Frustrating spins 1 on a fan of 5 triangles

All 7 sites have spin s = 1. H = Σ J Sᵢ·Sⱼ over 11 bonds:
J = 1 on 1–2, 1–7, 2–3, 3–7, 4–5, 4–7, 5–6, 6–7
J = x on 2–7, 3–4, 5–7
As x rises from 0, bound the first point x* at which the ground state's total spin changes.

Bounds are rounded outwards (lower ones down, upper ones up), and the intercepts and slopes of the states' lines are rounded up. Percentages come from the printed bounds.

Write H = A + xB. For x ≤ 0, Lieb–Mattis applies to the sublattices {1,3,4,6} and {2,5,7}, of spins 4×1 = 4 and 3×1 = 3, so S = 1. Let E be the lowest energy with S = 1, and F that of the other 7 sectors. Certified diagonalization (<0.1 s) gives, at x = 0:
S | multiplets | energy ≥ | slope ⟨B⟩ ≤
0 | 36 | −9.385 | 1.315
1 | 91 | −10.690 | 2.605
2 | 105 | −9.324 | 2.641
3 | 84 | −7.419 | 2.387
4 | 49 | −4.859 | 2.199
The 3 sectors left out have energy ≥ −1.740.

Split B into solvable pieces, with S(…) summing spins:
  S₇·S(2,5) ≥ −1×(2 + 1) = −3
  S₃·S₄ ≥ −1×(1 + 1) = −2
So B ≥ −3 − 2 = −5. By Weyl, F ≥ −9.385 − 5x while E's state at x = 0 gives E ≤ −10.689 + 2.605x, so x* ≥ 1.304/7.605 ≥ 0.171.

E and F are concave, so they lie above their chords and below their states' lines ⟨A⟩ + x⟨B⟩. The spin holds while one of E's lines is under F's chords, and has changed once one of F's lines is under E's chords. A coarse scan first finds the spin changed at x = 1, so start there.
x = 1: E ≥ −9.019 with line −8.547 − 0.47x, and F ≥ −9.063 (S = 0) with line −8.373 − 0.688x.
  −10.689 + 2.605x minus F's chord is −1.304 at 0 and 0.979 at 1, so x* ≥ 1×1.304/2.283 ≥ 0.57.
  −8.373 − 0.688x minus E's chord is 2.317 at 0 and −0.042 at 1, so x* ≤ 1×2.317/2.359 ≤ 0.99.
x = 0.8: E ≥ −9.057 with line −9.708 + 0.816x, and F ≥ −8.98 (S = 0) with line −8.835 − 0.179x.
  [0, 0.8] is safe: at worst, at 0.8, −9.055 < −8.980.
  −9.708 + 0.816x minus F's chord is −0.0752 at 0.8 and 0.171 at 1, so x* ≥ 0.8 + 0.2×0.0752/0.2462 ≥ 0.861.
  −8.373 − 0.688x minus E's chord is 0.1336 at 0.8 and −0.042 at 1, so x* ≤ 0.8 + 0.2×0.1336/0.1756 ≤ 0.953.
x = 0.9: E ≥ −9.005 with line −9.181 + 0.196x, and F ≥ −9.009 (S = 0) with line −8.642 − 0.406x.
  −9.181 + 0.196x minus F's chord is −0.0442 at 0.8 and 0.0044 at 0.9, so x* ≥ 0.8 + 0.1×0.0442/0.0486 ≥ 0.8909.
  −8.642 − 0.406x minus E's chord is 0.0902 at 0.8 and −0.0024 at 0.9, so x* ≤ 0.8 + 0.1×0.0902/0.0926 ≤ 0.8975.
x = 0.895: E ≥ −9.006 with line −9.2105 + 0.2286x, and F ≥ −9.0063 (S = 0) with line −8.6538 − 0.3938x.
  −9.2105 + 0.2286x minus F's chord is −0.04762 at 0.8 and 0.000397 at 0.895, so x* ≥ 0.8 + 0.095×0.04762/0.048017 ≥ 0.8942.
  −8.6538 − 0.3938x minus E's chord is 0.08816 at 0.8 and −0.000251 at 0.895, so x* ≤ 0.8 + 0.095×0.08816/0.088411 ≤ 0.8948.

So 0.8942 ≤ x* ≤ 0.8948. The width is 0.067% of the lower end, and Weyl's bound reached 19% of that end. To first order in x, S = 0 would cross at (−9.385 + 10.69)/(2.605 − 1.315) ≈ 1.01. Classical spins start to cant near 0.500. Further diagonalization finds a ground state with S = 0 at x = 0.897, 1, 1.5, 2 and 3; S = 1 at x = 5 and 10.